NH⁷⁺ at a bond length of 0.15: a lower bound from the local energy, built term by term

An electron moves around two fixed nuclei on the z axis: A, of charge 7, at z = −0.075, and B, of charge 1, at z = 0.075. Its distances are a from A and b from B. E is the ground-state energy. In atomic units, without the constant Coulomb energy between A and B,
  H = −∇²/2 + V, with V = −7/a − 1/b.
A large variational calculation gives E ≈ −29.6834 (computed), and the continuum starts at 0. The task is to prove a lower bound without a basis set.

The configurations are |a − b| ≤ 0.15 ≤ a + b. Let c = (a² + b² − 0.0225)/(2ab), the cosine of the angle between the directions to A and B. The lowest state is unique and has no nodes, so it is a function of a and b. With Δ = ∇²,
  |∇a|² = 1, |∇b|² = 1, ∇a·∇b = c, Δa = 2/a, Δb = 2/b.

The local energy of φ = exp(−S) is
  W = Hφ/φ = V + ΔS/2 − |∇S|²/2.
For any state ψ of this form, integration by parts gives ⟨ψ|H − W|ψ⟩ = ∫|∇ψ − ψ∇φ/φ|²/2 ≥ 0, so E ≥ inf W (Barta's inequality). Here S must be finite inside the region. It may have cusps, but no kink across a surface, which would add a delta function to W. W is concave in the coefficients of S, so optimizing them is a convex problem with one constraint for each configuration, and only a few constraints are active. Adding a multiple of f to S changes W at the rate Δf/2 − ∇S·∇f. It can raise the best bound by at most its coefficient times the sum of these rates, weighted by the active constraints' Lagrange multipliers. Limits are for ε → 0⁺. Where W diverges, the constraint is that its leading coefficient is not negative, and the rates are those of that coefficient. The rates use the printed coefficients. Multipliers and optimized values are only computed. The multipliers add up to 1, apart from those where W diverges, and negligible ones are left out. “Proved” means that W ≥ the bound, with its denominators cleared, was verified rigorously for all configurations by Bernstein subdivision. Proved bounds are rounded down, and the gaps and their percentages come from the bounds and E as printed.

Start with S = αa + βb, for which
  W = (α − 7)/a + (β − 1)/b − α²/2 − β²/2 − αβc.
With β = 1 and α = 7, E ≥ −32 is proved, which leaves a gap of 2.3 to the computed E.
At the optimum, the active constraints are:
  (1) a = 0.2, b = 0.35 (on the axis, on the side of A): W = −α²/2 − αβ − β²/2 + 5α + 20β/7 − 265/7, multiplier 1
  (2) a = 0.15 + ε, b = ε (at B): εW → β − 1, multiplier 5.1
  (3) a = ε, b = 0.15 + ε (at A): εW → α − 7, multiplier 3
Constraint (1) lies on a = b − 0.15, where
  W = (β − 1)/b − (α + β)²/2 + 20(α − 7)/(20b − 3).

Each new term comes from a scan of simple ones, with constants sized from the variational wave function. Every candidate in turn is added, with all the coefficients roughly optimized, and one is picked by how much of the gap it closes, with a penalty for a long Δf. The other candidates shown are sampled afterwards, favouring those that gain, but leaving out any that beat it or nearly tie. Pairs of the candidates shown are tried too, though some may be skipped. A pair is kept only if it looks clearly better than those tried that include the term picked and have no tiny coefficient. The search also tries dropping a term that it added earlier, or changing any constant in it. These tries are reported only when they are adopted.

Round 1. About 55 candidates are tried for a term γf, including these:
  f = ln(0.65 − a + b), Δf = −2/(a(0.65 − a + b)) + 2/(b(0.65 − a + b)) + 2(c − 1)/(0.65 − a + b)².
  f = 1/(a² + b²), Δf = −12/(a² + b²)² + 8a²/(a² + b²)³ + 8b²/(a² + b²)³ + 16abc/(a² + b²)³.
  f = (a − b)⁶, Δf = 12(a − b)⁵/a − 12(a − b)⁵/b + 60(1 − c)(a − b)⁴.
One more from the sample is left out, because its weighted sum of rates is unreliable.
With all the coefficients optimized again:
  f | rates at (1), (2), (3) | weighted sum | best γ | bound
  ln(0.65 − a + b) | −2.7, 2, −1.3 | 3.6 | 0.77 | −29.98
  1/(a² + b²) | 390, 0, 0 | 390 | no gain (meaning under about 1% of what is left to gain)
  (a − b)⁶ | −0.00098, −0.00046, −0.00046 | −0.0047 | −570 | −31.00
Keep ln(0.65 − a + b), so that S = αa + βb + γ ln(0.65 − a + b).
With γ = 0.77, β = −0.46 and α = 8.03, E ≥ −29.99 is proved, which leaves a gap of 0.31.
At the optimum, the active constraints are:
  (1) a = 0.119, b = 0.214 (on the side of A): multiplier 0.71
  (2) a = 0.207, b = 0.124 (on the side of B): multiplier 0.29

Round 2. About 50 candidates are tried for a term δf, including these:
  f = ln(0.3 + a² + b²), Δf = (369 + 400a² + 400b²)/(3 + 10a² + 10b²)².
  f = ln(0.2 + b²), Δf = 6/(0.2 + b²) − 4b²/(0.2 + b²)².
  f = (a − b)⁶.
  f = ln(a + b), Δf = 2/(a(a + b)) + 2/(b(a + b)) − 2(1 + c)/(a + b)².
  f = a²/(0.2 + a²), Δf = −10(5a² − 3)/(1 + 5a²)³.
  f = ab/(a + b), Δf = 2a/(b(a + b)) + 2b/(a(a + b)) + 2c/(a + b) − 2a(2 + c)/(a + b)² − 2b(2 + c)/(a + b)² + 4ab(1 + c)/(a + b)³.
  f = ln(0.2 − a + b), Δf = −2/(a(0.2 − a + b)) + 2/(b(0.2 − a + b)) + 2(c − 1)/(0.2 − a + b)².
With all the coefficients optimized again:
  f | rates at (1), (2) | weighted sum | best δ | bound
  ln(0.3 + a² + b²) | 3.5, 3.0 | 3.4 | 0.079 | −29.745
  ln(0.2 + b²) | 0.73, 6.9 | 2.5 | 0.074 | −29.861
  (a − b)⁶ | 0.00055, 0.00032 | 0.00048 | no gain
  ln(a + b) | −16, −15 | −16 | −0.015 | −29.758
  a²/(0.2 + a²) | 4.2, −2.5 | 2.3 | 0.045 | −29.914
  ab/(a + b) | −0.34, 0.020 | −0.24 | −0.11 | −29.960
  ln(0.2 − a + b) | −9.9, 20 | −1.2 | no gain
Keep ln(0.3 + a² + b²), so that S = αa + βb + γ ln(0.65 − a + b) + δ ln(0.3 + a² + b²).
With δ = 0.08, γ = 0.89, β = −0.7246 and α = 8.126, E ≥ −29.748 is proved, which leaves a gap of 0.065.
At the optimum, the active constraints are:
  (1) a = 0.298, b = 0.304 (on the side of A): multiplier 0.51
  (2) a = 0.142, b = 0.112 (on the side of B): multiplier 0.32
  (3) a = 0.05, b = 0.19 (on the side of A): multiplier 0.17

Round 3. About 50 candidates are tried for a term ηf, including these:
  f = b/(0.5 + a), Δf = 2/(b(0.5 + a)) − 2b/(a(0.5 + a)²) − 2c/(0.5 + a)² + 2b/(0.5 + a)³.
  f = (a − b)⁶.
  f = ln(0.2 + b²).
  f = b²/(0.2 + b²), Δf = −10(5b² − 3)/(1 + 5b²)³.
  f = ln(a + b).
  f = ln(0.02 + ab), Δf = 2a/(b(0.02 + ab)) + 2b/(a(0.02 + ab)) + 2c/(0.02 + ab) − a²/(0.02 + ab)² − b²/(0.02 + ab)² − 2abc/(0.02 + ab)².
With all the coefficients optimized again:
  f | rates at (1), (2), (3) | weighted sum | best η | bound
  b/(0.5 + a) | −3.1, 9.0, −12 | −0.74 | −0.040 | −29.733
  (a − b)⁶ | 0.0000000049, 0.000016, −0.0027 | −0.00045 | no gain
  ln(0.2 + b²) | −5.94, 10.5, 1.04 | 0.51 | 0.0084 | −29.743
  b²/(0.2 + b²) | −5.5, 9.3, −0.21 | 0.14 | no gain
  ln(a + b) | −18, 3.3, 15 | −5.6 | −0.0070 | −29.712
  ln(0.02 + ab) | −27, 16, 76 | 4.3 | 0.0066 | −29.727
Keep ln(a + b), so that S = αa + βb + γ ln(0.65 − a + b) + δ ln(0.3 + a² + b²) + η ln(a + b).
With η = −0.007, δ = 0.049, γ = 0.83, β = −0.588 and α = 8.0843, E ≥ −29.714 is proved, which leaves a gap of 0.031.
At the optimum, the active constraints are:
  (1) a = 0.251, b = 0.252 (on the side of A): multiplier 0.641
  (2) a = 0.159, b = 0.114 (on the side of B): multiplier 0.27
  (3) a = 0.063, b = 0.183 (on the side of A): multiplier 0.08
  (4) a = 0.005, b = 0.145 (between A and B, on the side of A): multiplier 0.009

Round 4. Try other constants in the term ln(0.3 + a² + b²), written as ln(k + a² + b²):
  k = 0.05: −29.7387
  k = 0.1: −29.7549
  k = 1: −29.7076
  k = 2: −29.7191
Keep k = 1, so that S = αa + βb + γ ln(0.65 − a + b) + δ ln(1 + a² + b²) + η ln(a + b).
With η = −0.0106, δ = 0.0705, γ = 0.79, β = −0.4914 and α = 8.06, E ≥ −29.709 is proved, which leaves a gap of 0.026.
At the optimum, the active constraints are:
  (1) a = 0.196, b = 0.134 (on the side of B): multiplier 0.43
  (2) a = 0.114, b = 0.216 (on the side of A): multiplier 0.34
  (3) a = 0.54, b = 0.54 (in the midplane): multiplier 0.19
  (4) a = 0.02, b = 0.13 (between A and B, on the side of A): multiplier 0.04

Round 5. About 50 candidates are tried for a term ζf, including these:
  f = (a − b)⁶.
  f = b²/(0.02 + b²), Δf = 6/(0.02 + b²) − 14b²/(0.02 + b²)² + 8b⁴/(0.02 + b²)³.
  f = 1/(a + b), Δf = −9/(200ab(a + b)³).
  f = (a − b)⁴, Δf = 8(a − b)³/a − 8(a − b)³/b + 24(1 − c)(a − b)².
  f = (a − b)², Δf = 12 − 4a/b − 4b/a − 4c.
  f = ln(0.3 + a² + b²).
  f = ln(0.1 + b²), Δf = 6/(0.1 + b²) − 4b²/(0.1 + b²)².
With all the coefficients optimized again:
  f | rates at (1), (2), (3), (4) | weighted sum | best ζ | bound
  (a − b)⁶ | 0.00013, 0.00063, 0, 0.0059 | 0.00051 | 2.2 | −29.7066
  b²/(0.02 + b²) | −3.8, −10, −1.8, 42 | −3.7 | no gain
  1/(a + b) | 90, 96, 13, −2600 | −30 | −0.0010 | −29.6912
  (a − b)⁴ | 0.012, 0.020, 0, 0.13 | 0.017 | 0.11 | −29.7062
  (a − b)² | 0.16, −0.031, 0.077, −2.5 | −0.027 | no gain
  ln(0.3 + a² + b²) | 3.56, 3.48, −14.5, 23.1 | 0.88 | 0.019 | −29.7012
  ln(0.1 + b²) | 11, −1.1, −16, 38 | 2.8 | no gain
Keep 1/(a + b), so that S = αa + βb + γ ln(0.65 − a + b) + δ ln(1 + a² + b²) + η ln(a + b) + ζ/(a + b).
With ζ = −0.001, η = −0.0214, δ = 0.031, γ = 0.767, β = −0.4218 and α = 8.0597, E ≥ −29.6914 is proved, which leaves a gap of 0.0080.

In all, S = 8.0597a − 0.4218b + 0.767 ln(0.65 − a + b) + 0.031 ln(1 + a² + b²) − 0.0214 ln(a + b) − 0.001/(a + b)
gives E ≥ −29.6914. The gap is 0.35% of the first one, and 0.027% of the binding energy. Optimized, all the terms give −29.6912, and leaving out one that was added earlier would give:
  without ln(0.65 − a + b): −32.0
  without ln(1 + a² + b²): −29.6989
  without ln(a + b): −29.727